The anatomy of a DQG certificate for HNB with B–N–H at 105°, (9e, 9o)

The model geometry is linear, with these bond lengths in Å: B–N 1.24; N–H 1.00. From there the angle B–N–H is set to 105°. H is the Coulomb Hamiltonian of 9 electrons in the 9 natural orbitals of a ²A′ CASSCF/STO-3G solution, with 2 inner orbitals (2 a′) kept full. This finite model is defined by its integrals in double precision, and its lower bounds say nothing about the continuum.

Orbitals (Cs labels; main atomic weights):
1 (a′): σ(B–N, N–H); N 2s 58%, B 2p 14%
2 (a′): σ(B–N, N–H); N 2p 62%, H 1s 24%
3 (a′): in-plane π(B–N); N 2p 67%, B 2p 17%
4 (a″): π(B–N); N 2p 66%, B 2p 34%
5 (a′): on B; B 2s 50%, B 2p 46%
6 (a″): π*(B–N); B 2p 66%, N 2p 34%
7 (a′): in-plane π*(B–N); B 2p 76%, N 2p 15%
8 (a′): σ*(N–H); H 1s 52%, N 2p 38%
9 (a′): σ*(B–N); B 2p 38%, N 2s 27%, B 2s 21%

The determinant Φ with occupations |222210000⟩ and unpaired spins up lies at −78.5494 hartree. E is H's lowest doublet eigenvalue, in millihartree (mEh) from there, and −E will be called the correlation energy. Which spin and symmetry blocks of the D, Q and G conditions carry the lower bound, and which squares hold its slack?

Energy bounds are rounded outwards (lower ones down, upper ones up). The gaps and percentages that follow come from the printed numbers, except the channels' shares in Φ and Ψ, which are rounded to add up to 100%.

⟨H⟩ is linear in the one- and two-electron density matrices (the moments), so its minimum under conditions that every state obeys is a lower bound, here certified in interval arithmetic. The minimizing moments are called the optimum. With annihilators a, occupations n = a†a and their total N, ⟨B†B⟩ ≥ 0 for any linear combination B of monomials aa (D), a†a† (Q) or a†a (G). For aaa (T1) or a†aa (T2), the three-electron terms cancel in ⟨B†B + BB†⟩ ≥ 0. T2′ is ⟨B†B + CC†⟩ ≥ 0, where C is of type a†aa and B adds single annihilators to it. The moments are averaged over the doublet (Φ's and Ψ's below, too), and obey the sum rules ⟨S²⟩ = 3/4 and ⟨X(N − 9)⟩ = 0 for X = 1 or a†a. So the 9 electrons form 12 singlet and 24 triplet pairs, as do the 9 holes. The singlet operators are P(p,q) = (a_p↑a_q↓ + a_q↑a_p↓)/√2, P(p,p) = a_p↑a_p↓ and C(p,q) = (a†_p↑a_q↑ + a†_p↓a_q↓)/√2, and the triplets are represented by R(p,q) = a_p↑a_q↑ and M(p,q) = a†_p↑a_q↓. Each condition thus splits into a singlet and a triplet channel, which are matrices with a row for each operator.

Full CI (4,508 ²A′ functions) gives a state Ψ with the leading weights |222210000⟩ 0.897, |222012000⟩ 0.017, |221111100⟩ 0.015, |222111000⟩ 0.012, |220210200⟩ 0.0093, |221210100⟩ 0.0049 and occupations 1.989, 1.971, 1.934, 1.917, 1.005, 0.086, 0.061, 0.021, 0.016. Ψ proves E ≤ −133.95 and is numerically exact, so a lower bound's gap to that is its own slack. DQG gives E ≥ −171.7 in 0.6 s, a gap of 37.75 mEh, or 28% of the correlation energy.

The multipliers found write H − L = Σ w B†B, with L the bound and w ≥ 0 in mEh, up to the sum rules and the spin average. So in Φ the squares add up to −L = 171.7 mEh. These are the largest, with the leading terms of each normalized B (all such details are uncertified).
block | terms of B that annihilate Φ | its other terms | w | ⟨B†B⟩ in Φ | product
G singlet A′ | 0.39 C(4,6) − 0.36 C(1,9) − 0.31 C(3,7) + … | −0.34 C(5,5) + 0.16 C(6,4) − 0.13 C(7,3) + 0.10 C(2,2) + 0.07 C(8,2) + … | 1524 | 0.058 | 88.4
G triplet A′ | 0.50 M(1,9) − 0.48 M(2,8) − 0.37 M(8,8) + … | 0.07 M(6,4) + 0.06 M(8,2) − 0.04 M(9,1) − 0.03 M(5,3) − 0.02 M(8,1) + … | 809 | 0.012 | 9.71
G singlet A′ | 0.51 C(2,8) + 0.47 C(1,2) − 0.28 C(8,8) + … | −0.13 C(2,2) + 0.08 C(4,4) + 0.06 C(8,2) + 0.05 C(5,5) + 0.04 C(8,3) + … | 858 | 0.0095 | 8.15
D singlet A′ | 0.71 P(8,8) + 0.44 P(7,7) + 0.33 P(6,6) + … | 0.10 P(3,3) + 0.09 P(2,2) + 0.07 P(4,4) + 0.05 P(1,1) − 0.04 P(2,5) + … | 280 | 0.026 | 7.28
That is 66% of the sum.

In Ψ they add up to the gap, and the bound would be exact if every B annihilated Ψ. These are the largest there.
block | terms of B that annihilate Φ | its other terms | w | ⟨B†B⟩ in Ψ | product
G singlet A′ | 0.39 C(4,6) − 0.36 C(1,9) − 0.31 C(3,7) + … | −0.34 C(5,5) + 0.16 C(6,4) − 0.13 C(7,3) + 0.10 C(2,2) + 0.07 C(8,2) + … | 1524 | 0.0023 | 3.51
G singlet A″ | 0.52 C(4,9) + 0.39 C(1,4) − 0.35 C(2,6) + … | 0.12 C(6,5) − 0.10 C(5,4) + 0.02 C(9,4) − 0.02 C(6,2) − 0.02 C(6,1) + … | 340 | 0.0051 | 1.73
G singlet A′ | 0.51 C(2,8) + 0.47 C(1,2) − 0.28 C(8,8) + … | −0.13 C(2,2) + 0.08 C(4,4) + 0.06 C(8,2) + 0.05 C(5,5) + 0.04 C(8,3) + … | 858 | 0.0020 | 1.72
G triplet A′ | 0.50 M(1,9) − 0.48 M(2,8) − 0.37 M(8,8) + … | 0.07 M(6,4) + 0.06 M(8,2) − 0.04 M(9,1) − 0.03 M(5,3) − 0.02 M(8,1) + … | 809 | 0.0017 | 1.38
That is 22% of the sum.

Each channel's share of those two sums, over all its squares before rounding, and the bound without it:
channel | rows | in Φ | in Ψ | E ≥ without it | factor on the gap
D singlet | 45 | 8% | 10% | −188.9 | ×1.46
D triplet | 36 | < 1% | 5% | −172.9 | ×1.03
Q singlet | 45 | 7% | 10% | −187.4 | ×1.42
Q triplet | 36 | < 1% | 3% | −172.1 | ×1.01
G singlet | 81 | 70% | 52% | −1353 | ×32.3
G triplet | 81 | 15% | 20% | −186.2 | ×1.38

Without the G singlet, the optimum violates G, for example on orbitals 3 [in-plane π(B–N)], 4 [π(B–N)], 6 [π*(B–N)] and 7 [in-plane π*(B–N)]. Take B₁ = a†₆↓a₄↓, B₂ = a†₇↑a₃↑ and B₃ = a†₄↑a₆↑.
rounded mean of | Ψ | optimum
B₁†B₁ = n₄↓(1−n₆↓) = n₄↓ − n₄↓n₆↓ | 0.950 | 0.673
B₂†B₂ = n₃↑(1−n₇↑) = n₃↑ − n₃↑n₇↑ | 0.960 | 0.585
B₃†B₃ = (1−n₄↑)n₆↑ = n₆↑ − n₄↑n₆↑ | 0.035 | 0.236
B₁†B₂ = a†₄↓a₆↓a†₇↑a₃↑ = −a†₄↓a†₇↑a₆↓a₃↑ | −0.012 | −0.022
B₁†B₃ = a†₄↓a₆↓a†₄↑a₆↑ = a†₄↑a†₄↓a₆↓a₆↑ | −0.130 | −0.370
B₂†B₃ = a†₃↑a₇↑a†₄↑a₆↑ = −a†₃↑a†₄↑a₇↑a₆↑ | 0.041 | 0.328
For B = B₁ − B₂ + 2B₃, the last column gives ⟨B†B⟩ = 0.673 + 0.585 + 4×0.236 + 2×0.022 − 4×0.370 − 4×0.328 = −0.546, against 1.390 in Ψ.

Without the D singlet, the optimum violates D, for example on orbitals 5 [on B] and 7 [in-plane π*(B–N)]. Take B₁ = a₅↓a₅↑ and B₂ = a₇↓a₇↑.
rounded mean of | Ψ | optimum
B₁†B₁ = n₅↑n₅↓ | 0.011 | 0.061
B₂†B₂ = n₇↑n₇↓ | 0.013 | 0.023
B₁†B₂ = a†₅↑a†₅↓a₇↓a₇↑ | 0.000 | −0.100
In the last column the cross term's size exceeds the Cauchy–Schwarz limit √(0.061×0.023) = 0.037. For B = B₁ + B₂, ⟨B†B⟩ = 0.061 + 0.023 − 2×0.100 = −0.116, against 0.024 in Ψ.

Without the Q singlet, the optimum violates Q, for example on orbital 5 [on B]. For B = a†₅↑a†₅↓, B†B = (1−n₅↑)(1−n₅↓) = 1 − n₅↑ − n₅↓ + n₅↑n₅↓ has the mean 0.005 in Ψ, but −0.045 in that optimum.

Without the G triplet, the optimum violates G, for example on orbital 8 [σ*(N–H)]. For B = a†₈↑a₈↓, B†B = (1−n₈↑)n₈↓ = n₈↓ − n₈↑n₈↓ has the mean 0.004 in Ψ, but −0.002 in that optimum.

Without the D triplet, the optimum violates D, for example on orbitals 3 [in-plane π(B–N)], 4 [π(B–N)], 6 [π*(B–N)] and 7 [in-plane π*(B–N)]. Take B₁ = a₇↑a₃↑ and B₂ = a₆↑a₄↑.
rounded mean of | Ψ | optimum
B₁†B₁ = n₃↑n₇↑ | 0.0067 | 0.0042
B₂†B₂ = n₄↑n₆↑ | 0.0083 | 0.0009
B₁†B₂ = a†₃↑a†₇↑a₆↑a₄↑ | 0.0011 | 0.0042
In the last column the cross term's size exceeds the Cauchy–Schwarz limit √(0.0042×0.0009) = 0.0019. For B = B₁ − B₂, ⟨B†B⟩ = 0.0042 + 0.0009 − 2×0.0042 = −0.0033, against 0.0128 in Ψ.

Dropping a single symmetry block of G gives these lower bounds, and factors on the gap.
symmetry | rows | singlet | triplet
A′ | 53 | −1351 (×32.2) | −185.2 (×1.36)
A″ | 28 | −183.9 (×1.32) | −173.4 (×1.05)

Adding three-index channels to DQG, one at a time:
added | rows | E ≥ | gap closed | seconds
T1 doublet | 240 | −151.00 | 55% | 1.3
T1 quartet | 84 | −166.4 | 14% | 0.7
T2′ doublet | 738 | −136.59 | 93% | 10
T2′ quartet | 324 | −154.9 | 45% | 1.6
all four | 1386 | −136.58 | 93% | 13